Lowest level of a quantum-well structure with 350 meV barriers

In this cross-section the outer rectangles reach to infinity. The inner columns are 6, 6 and 4 nm wide, and the inner rows, from the top, 3, 8 and 6 nm high.

  1    2    3    4    5
  6   [7]  [8]   9   10
 11  [12] [13] [14]  15
[16] [17] [18] [19] [20]
 21  [22]  23  [24]  25

Brackets mark the well material, with V = 0 and effective mass m = 0.067. Elsewhere V = 350 meV and m = 0.1. Bound the lowest level E of −∇·c∇ + V in the plane, where c = (38.1/m) meV·nm², and its binding energy below the continuum of the quantum wells. Where is the coarse lower bound's slack?

Bounds, including those on the binding energy, are rounded outwards (lower ones down, upper ones up). Gaps and binding energies come from the printed bounds.

In meV and nm, c = 568.7 in the well and 381.0 outside. Motion along any one column or row costs at least that line's one-dimensional lowest level ε.

line | well widths | ε ≥
column 1, 6, 11, 16, 21 | 6 nm | 67.4
column 2, 7, 12, 17, 22 | unbounded | 0
column 3, 8, 13, 18, 23 | 17 nm | 13.8
column 4, 9, 14, 19, 24 | unbounded | 0
column 5, 10, 15, 20, 25 | 6 nm | 67.4
row 1, 2, 3, 4, 5 | no well | 350
row 6, 7, 8, 9, 10 | 12 nm | 24.5
row 11, 12, 13, 14, 15 | 16 nm | 15.3
row 16, 17, 18, 19, 20 | unbounded | 0
row 21, 22, 23, 24, 25 | 6 nm and 4 nm | 67.4

The outermost lines put the continuum's edge between 67.4009 and 67.4010. With ε as the potential along the other axis, and the smaller c throughout, the adiabatic bound is E ≥ 15.2 by columns and 17.8 by rows. Hard walls around a 16×14 nm rectangle give E ≤ 568.7×113π²/12544 ≤ 50.6, already a bound state.

Hersch's method gives each shared border its own number p, and adds p∫ψ² over that border to the energy on one side and −p∫ψ² on the other, which changes nothing in total. Each rectangle then separates into intervals with these Robin coefficients at their ends (c∂ψ/∂n + pψ = 0), and E is at least the lowest rectangle's level. The table gives each interval's two coefficients and its ground state, with rounded constants and coordinates measured within the rectangle, and adds up the exact levels, each rounded down.

rectangle | x ends: ground state | y ends: ground state | level ≥
1 | (open, −228): exp(0.598x) | (−266, open): exp(−0.698y) | 350 − 136.5 − 185.8 = 27.7
2 | (228, −24): sin(0.155x + 0.25) | (−356, open): exp(−0.934y) | 350 + 9.1 − 332.7 = 26.4
3 | (24, 262): sin(0.246(6−x) + 0.34) | (−362, open): exp(−0.950y) | 350 + 23.1 − 344.0 = 29.1
4 | (−262, 186): cosh(0.689(4−x) + 0.89) | (−232, open): exp(−0.609y) | 350 − 180.7 − 141.3 = 28.0
5 | (−186, open): exp(−0.488x) | (−298, open): exp(−0.782y) | 350 − 90.9 − 233.1 = 26.0
6 | (open, −396): exp(1.04x) | (96, 266): cos(0.482y − 0.48) | 350 − 411.6 + 88.6 = 27.0
7 | (396, −32): sin(0.169x + 0.24) | (−108, 356): sin(0.136(3−y) + 0.21) | 16.1 + 10.4 = 26.5
8 | (32, 222): sin(0.219(6−x) + 0.51) | (−126, 362): sinh(0.0438(3−y) + 0.069) | 27.1 − 1.1 = 26.0
9 | (−222, 340): sinh(0.580(4−x) + 0.78) | (−272, 232): cosh(0.715(3−y) + 1.3) | 350 − 128.4 − 195.1 = 26.5
10 | (−340, open): exp(−0.892x) | (−114, 298): sinh(0.223(3−y) + 0.29) | 350 − 303.5 − 19.0 = 27.5
11 | (open, −306): exp(0.803x) | (−170, −96): cosh(0.449(8−y) − 0.64) | 350 − 245.8 − 76.7 = 27.5
12 | (306, −22): sin(0.173x + 0.31) | (0, 108): cos(0.124y) | 17.0 + 8.7 = 25.7
13 | (22, 74): cos(0.156x − 0.24) | (14, 126): sin(0.145(8−y) + 0.58) | 13.8 + 11.9 = 25.7
14 | (−74, 310): sin(0.145(4−x) + 0.26) | (0, 272): cos(0.157y) | 11.9 + 13.9 = 25.8
15 | (−310, open): exp(−0.814x) | (−164, 114): cosh(0.431(8−y) + 0.86) | 350 − 252.3 − 70.7 = 27.0
16 | (open, −116): exp(0.204x) | (250, 170): cos(0.295y − 0.98) | −23.7 + 49.5 = 25.8
17 | (116, −6): cos(0.146x − 0.95) | (120, 0): cos(0.156(6−y)) | 12.1 + 13.8 = 25.9
18 | (6, 42): cos(0.112x − 0.094) | (286, −14): sin(0.182y + 0.35) | 7.1 + 18.7 = 25.8
19 | (−42, 118): sin(0.124(4−x) + 0.54) | (172, 0): cos(0.175(6−y)) | 8.7 + 17.3 = 26.0
20 | (−118, open): exp(−0.208x) | (278, 164): sin(0.298y + 0.55) | −24.5 + 50.6 = 26.1
21 | (open, −246): exp(0.646x) | (open, −250): exp(0.656y) | 350 − 158.9 − 164.1 = 27.0
22 | (246, 192): cos(0.301x − 0.96) | (open, −120): exp(0.211y) | 51.5 − 25.4 = 26.1
23 | (−192, −176): cosh(0.530(6−x) − 1.3) | (open, −286): exp(0.751y) | 350 − 107.1 − 214.7 = 28.2
24 | (176, 214): cos(0.372x − 0.69) | (open, −172): exp(0.302y) | 78.5 − 52.1 = 26.4
25 | (−214, open): exp(−0.562x) | (open, −278): exp(0.730y) | 350 − 120.2 − 202.9 = 26.9

Hence E ≥ 25.7, set by rectangles 12 and 13. Subdividing tightens this. Each row below uses the optimal p on its grid for the lower bound, and Rayleigh–Ritz with piecewise biquadratic functions for the upper one. Those end in exponential tails.

parts per inner side | per open side | numbers p | lower | upper | gap/binding | time
1 | 1 | 40 | 25.93 | 29.58 | 9.0% | 10 ms
2 | 2 | 180 | 26.59 | 27.12 | 1.3% | 30 ms
4 | 4 | 760 | 26.84 | 26.98 | 0.35% | 80 ms
8 | 8 | 3120 | 26.929 | 26.964 | 0.087% | 0.5 s
16 | 17 | 13284 | 26.9533 | 26.9619 | 0.021% | 2.6 s

It binds by 40.4390 to 40.4477 meV (the table divides by the first), where the adiabatic bound allows 49.7 and the certificate 41.8.

With undivided rectangles, the best p makes all 25 levels equal, and their Lagrange multipliers act as probabilities. On the best trial state the 25 inequalities have a total slack of 26.9619 − 25.93 ≈ 1.0. The shares, uncertified, are:

rectangle | multiplier | trial probability | slack
13 | 28.9% | 30.1% | 3.5%
12 | 17.3% | 18.1% | 3.8%
18 | 16.4% | 17.0% | 3.5%
17 | 13.2% | 12.9% | 12.6%
14 | 6.6% | 6.7% | 5.4%
19 | 5.6% | 5.4% | 5.3%
8 | 2.1% | 2.1% | 1.5%
22 | 2.4% | 1.7% | 5.5%
16 | 2.5% | 1.6% | 5.9%
7 | 1.3% | 1.4% | 0.2%
20 | 1.8% | 1.2% | 4.4%
23 | 0.4% | 0.4% | 12.2%
24 | 0.5% | 0.4% | 2.2%
11 | 0.3% | 0.3% | 13.6%
15 | 0.2% | 0.2% | 10.3%
9 | 0.1% | 0.1% | 2.9%
21 | 0.1% | 0.1% | 4.4%
25 | 0.1% | 0.1% | 1.8%
6 | <0.1% | <0.1% | 0.7%
the other six together | 0.2% | 0.2% | 0.3%